Ground-state phase diagram of the Ising model on the hcp lattice

The infinite hcp lattice consists of the integer points (x, y, z) with x − y ≡ 0 mod 3 for even z and x − y ≡ 1 mod 3 for odd z, with metric R² = x² + xy + y² + 2z². Each site has a spin σ = ±1, and H = Σ J σᵢσⱼ, counting each pair once, with couplings labelled by symmetry class.

class | R² | example | pairs per site
1 | 3 | (0,0,0) to (1,1,0), Δz = 0 | 3
1′ | 3 | (0,0,0) to (1,0,1), Δz = ±1 | 3
2 | 6 | (0,0,0) to (0,2,1) | 3

Bound the ground-state energy per site, E₀, for all real J₁, J₁′ and J₂.

With spatial averages C = ⟨σᵢσⱼ⟩, the energy per site is E = 3J₁C₁ + 3J₁′C₁′ + 3J₂C₂. An inequality that holds in every state of a small cluster can be averaged over all the cluster's symmetry images. That makes it a linear constraint on these moments in any configuration, periodic or not. Below, a, b, c, … are the values on a cluster's sites, in order, and brackets give the classes of their pairs.

On the right triangle a (0,0,0), b (1,1,0), c (0,2,1) [ab in class 1; bc in 1′; ac in 2], ⟨(a−b+c)²⟩ = 3 − 2C₁ − 2C₁′ + 2C₂ ≥ 1, as the sum is odd, so L₁ = 1 − C₁ − C₁′ + C₂ ≥ 0.
On the sites of L₁, (b+c−a)² ≥ 1 gives L₂ = 1 − C₁ + C₁′ − C₂ ≥ 0.
On the equilateral triangle a (0,0,0), b (1,1,0), c (1,0,1) [ab in 1; ac, bc in 1′], (a+b−c)² ≥ 1 gives L₃ = 1 + C₁ − 2C₁′ ≥ 0.
On the sites of L₃, (a+b+c)² ≥ 1 gives L₄ = 1 + C₁ + 2C₁′ ≥ 0.
On (0,0,0), (1,1,0), (−1,2,0) [all pairs in class 1], (a+b+c)² ≥ 1 gives L₅ = 1 + 3C₁ ≥ 0.
On a (0,0,0), b (1,1,0), c (−1,2,0), d (1,0,1), e (0,2,1) [ab, ac, bc, de in 1; ad, bd, be, ce in 1′; ae, cd in 2], ⟨(a+b+c−d−e)²⟩ = 5 + 8C₁ − 8C₁′ − 4C₂ ≥ 1, so L₆ = 1 + 2C₁ − 2C₁′ − C₂ ≥ 0.
On the sites of L₆, ⟨(a+b+c+d+e)²⟩ = 5 + 8C₁ + 8C₁′ + 4C₂ ≥ 1, so L₇ = 1 + 2C₁ + 2C₁′ + C₂ ≥ 0.

These enclose a polytope with 6 vertices. As E is linear, its least value at a vertex bounds E₀ from below.

vertex | k with Lₖ = 0 | C₁ | C₁′ | C₂ | E
I | 1, 2, 3, 6 | 1 | 1 | 1 | 3J₁ + 3J₁′ + 3J₂
II | 1, 2, 4, 7 | 1 | −1 | −1 | 3J₁ − 3J₁′ − 3J₂
III | 1, 3, 5, 7 | −1/3 | 1/3 | −1 | J₁′ − J₁ − 3J₂
IV | 2, 4, 5, 6 | −1/3 | −1/3 | 1 | 3J₂ − J₁ − J₁′
V | 3, 5, 6 | −1/3 | 1/3 | −1/3 | J₁′ − J₁ − J₂
VI | 4, 5, 7 | −1/3 | −1/3 | 1/3 | J₂ − J₁ − J₁′

Periodic structures realize these:
I: σ = +1 everywhere.
II: σ = −1 only where z ≡ 1 mod 2 (2-site cell).
III: σ = −1 only where x + y + z ≡ 0 mod 2 (4-site cell).
IV: σ = −1 only where x + y ≡ 0 mod 2 (4-site cell, B19 order).
V: σ = −1 only where y ≡ 0, 1 mod 4 (8-site cell).
VI: σ = −1 only where y + 2z ≡ 0, 1 mod 4 (8-site cell).

As all 6 are realized, the bound is always exact. A realized vertex is a ground state wherever no adjacent vertex (in brackets) is lower:
I: J₁′ + J₂ ≤ 0 (II), 2J₁ + J₁′ + 3J₂ ≤ 0 (III), J₁ + J₁′ ≤ 0 (IV), 2J₁ + J₁′ + 2J₂ ≤ 0 (V).
II: J₁′ + J₂ ≥ 0 (I), J₁′ ≥ J₁ (III), J₁′ + 3J₂ ≥ 2J₁ (IV), J₁′ + 2J₂ ≥ 2J₁ (VI).
III: 2J₁ + J₁′ + 3J₂ ≥ 0 (I), J₁ ≥ J₁′ (II), J₂ ≥ 0 (V), 2J₂ ≥ J₁′ (VI).
IV: J₁ + J₁′ ≥ 0 (I), 2J₁ ≥ J₁′ + 3J₂ (II), J₁′ ≥ 2J₂ (V), J₂ ≤ 0 (VI).
V: 2J₁ + J₁′ + 2J₂ ≥ 0 (I), J₂ ≤ 0 (III), 2J₂ ≥ J₁′ (IV).
VI: 2J₁ ≥ J₁′ + 2J₂ (II), J₁′ ≥ 2J₂ (III), J₂ ≥ 0 (IV).

The last table starts from the box in which each moment has its own range, and admits the Lₖ by cluster size. It counts the region's vertices and those that a structure realizes. The searches whose results were kept took 0.6 s.

inequalities | vertices | realized | relative volume
none | 8 | 2 | 5.79
up to 3 sites | 6 | 4 | 1.29
up to 5 sites | 6 | 6 | 1.00